Weighted clusters for the spin-1 Heisenberg model on a partly triangle-decorated star lattice, J = (1, 0.8, 0.4)

Spins 1 sit on the infinite star lattice with an extra site joined to both ends of each bond of one kind. Its 2D cell has nine sites (A1 to A6, B1 to B3), and A6(0,−1) is A6 shifted by (0,−1) cells. Each cell's 15 bonds form three symmetry classes:
class 1, J₁ = 1: A1–A2, A1–A3, A2–A3, A4–A5, A4–A6, A5–A6 (original bonds, making triangles)
class 2, J₂ = 0.8: A1–A6(0,−1), A2–A5(−1,0), A3–A4 (original bonds, making dimers)
class 3, J₃ = 0.4: A1–B2, A2–B3(−1,0), A3–B1, A4–B1, A5–B3, A6–B2(0,1) (making three-site paths)
H = Σ J Sᵢ·Sⱼ counts each bond once, with ħ = 1. Bound the ground-state energy per site, e.

Bounds are rounded outwards (lower ones down, upper ones up). Gaps and percentages come from the printed numbers.

Let c₁, c₂, c₃ be the means of ⟨S·S⟩ over each class. Then e = (2/3)c₁ + (4/15)c₂ + (4/15)c₃. Adding angular momenta shows 2c₁ + c₂ ≥ −4 on a three-arm star (A1, A2, A3, A6(0,−1)), c₂ + 2c₃ ≥ −3 on a triangle (A1, B2, A6(0,−1)) and 3c₁ ≥ −3 on a triangle (A1, A2, A3). Multiplying by 2/15, 2/15 and 2/15 and summing gives e ≥ −1.3334.

Any state bounds e from above. These repeat a unit along the given cell vectors, perhaps with commuting or disjoint gates on top, so that interval arithmetic can evaluate them on the infinite lattice.
optimized unit | repeated by | e ≤
nine unentangled spins | (1,0) (0,1) | −0.6333
nine spins with 15 commuting gates exp(−iθSᶻSᶻ), one a bond, in local axes | (1,0) (0,1) | −0.7990
one 10-site and one 8-site cluster | (1,0) (1,−2) | −0.8132
one 9-site cluster joined by two 3-site gates | (1,0) (0,1) | −0.8598

For Anderson's cluster bound, spread one cell's total couplings, 6 for c₁, 2.4 for c₂ and 2.4 for c₃, over the matching terms in a cluster, to make an operator W. Averaged over its symmetry copies, ⟨W⟩ = 9e in the ground state, so e ≥ λ/9 for its lowest eigenvalue λ. The weights can be tuned, and other terms added with weights that cancel over equivalent places, since neither changes that average. These are five of 21 clusters tried with tuned weights, each the best trade-off of bound and simplicity in its size range, except IV, picked as a weaker contrast:
I, A1 with its four neighbours: A1, A6(0,−1), B2, A2, A3
II, a triangle with three of its four neighbours: A1, B2, A6(0,−1), A2, A3, A4(0,−1)
III, A1 with three of its four neighbours and four further sites: A1, A6(0,−1), A2, A3, A4, A5(−1,0), B1, B3(−1,0)
IV, a class-1 bond with four of its five neighbours and two further sites: A1, A2, A5(−1,0), A6(0,−1), B2, B3(−1,0), A5(0,−1), A6(−1,0)
V, a class-1 triangle with its six neighbours: A1, A2, A3, A4, A5(−1,0), A6(0,−1), B1, B2, B3(−1,0)

The table has certified lower bounds on e, with the number of free weights in brackets. The gap is from a row's best bound to the best trial state's energy, relative to that energy's magnitude, 0.8598.
cluster | sites | bonds by class | equal weights | tuned weights | added pair terms | added four-site terms | gap | seconds
I | 5 | 3+1+2 | −1.0363 | −0.9839 (2) | −0.9506 (4) | none free | 11% | 0.1
II | 6 | 4+1+2 | −1.1105 | −0.9839 (4) | −0.9498 (16) | −0.9493 (31) | 10% | 0.2
III | 8 | 3+3+4 | −1.0072 | −0.9523 (3) | −0.9378 (16) | −0.9358 (59) | 8.8% | 3
IV | 8 | 3+2+4 | −1.5041 | −1.4834 (2) | −1.4833 (8) | −1.4832 (14) | 73% | 1
V | 9 | 3+3+6 | −0.9791 | −0.9405 (1) | −0.9340 (2) | not run | 8.6% | 2
On V, tuned weights close 32% of the gap from −0.9791 and added pair terms 5.4%. The 6 sites of II beat the 8 of IV by 0.5339.

Number the sites of V from 1 to 9. Each row's terms share its weight evenly.
for | terms | equal weight | mean in a ground state of that W | tuned weight
c₁ | 1–2, 1–3, 2–3 | 6 | −0.912 | 6
c₂ | 1–6, 2–5, 3–4 | 2.4 | −0.784 | 2.4
c₃ | 1–8, 2–9, 3–7 | 1.2 | 0.567 | 1.5
c₃ | 4–7, 5–9, 6–8 | 1.2 | −1.784 | 0.9
Equal weights let c₃ be −1.784 on 4–7 but 0.567 on the equivalent 1–8. Tuning gives these two terms the weights 0.30 and 0.50, and both means become −0.595 in a mixture of the tuned W's lowest states. For total Sᶻ = 0, 1, 2, 3, 4, W's lowest levels are −8.4644, −8.4432, −8.3913, −8.2378, −7.5434, and no other sector goes below the least of them. With these rounded weights, interval Cholesky factorization proves W ≥ −8.4645, so e ≥ −0.9405.

That optimum still tells apart operators that the lattice makes equivalent. Added terms equalize the set below.
added terms | mean beforehand | weight
(S·S)² on 1–8, 2–9, 3–7 | 1.400 | 0.17
(S·S)² on 4–7, 5–9, 6–8 | 1.020 | −0.17
The four earlier weights are now 6, 2.4, 1.55, 0.85. With this rounding, W ≥ −8.4082, so e ≥ −0.9343, a gain of 0.0062. The table's −0.9340 comes from a separate certificate, with the weights tuned to seven decimals.

The best lower bound is the table's entry for V with added pair terms, whose certificate isn't printed. So −0.9340 ≤ e ≤ −0.8598, which is 0.2265 to 0.3007 below the unentangled state's −0.6333. Diagonalizing 9 sites with periods (1,0) (0,1) gives an uncertified −0.9280.
uncertified mean | optimum of cluster V | best trial state | difference × coefficient in e
c₁ | −0.7868 | −0.6985 | 0.0589
c₂ | −1.0973 | −1.0251 | 0.0193
c₃ | −0.4379 | −0.4530 | −0.0040
The last column adds up to 0.0742, which is cluster V's gap.

Retuning cluster III, without added terms, at other values of J₃ gives these bounds, beside its uncertified means:
J₃ | e ≥ | c₁ | c₂ | c₃
−0.2 | −0.9112 | −0.76 | −1.47 | 0.09
0 | −0.9048 | −0.75 | −1.52 | 0.00
0.2 | −0.9124 | −0.76 | −1.46 | −0.12
0.6 | −1.0409 | −0.76 | −0.80 | −0.81
0.8 | −1.1622 | −0.73 | −0.57 | −0.98
1.2 | −1.4416 | −0.74 | 0.01 | −1.19
Used as a trial state at another J₃, the original ground state has energy e + ((2/3)c₃)(J₃ − 0.4), which can't be below that row's bound. Since e ≤ −0.8598, J₃ = 1.2 gives c₃ ≥ (−1.4416 + 0.8598)/(8/15) ≥ −1.091 and J₃ = −0.2 gives c₃ ≤ (−0.9112 + 0.8598)/(−0.4) ≤ 0.129.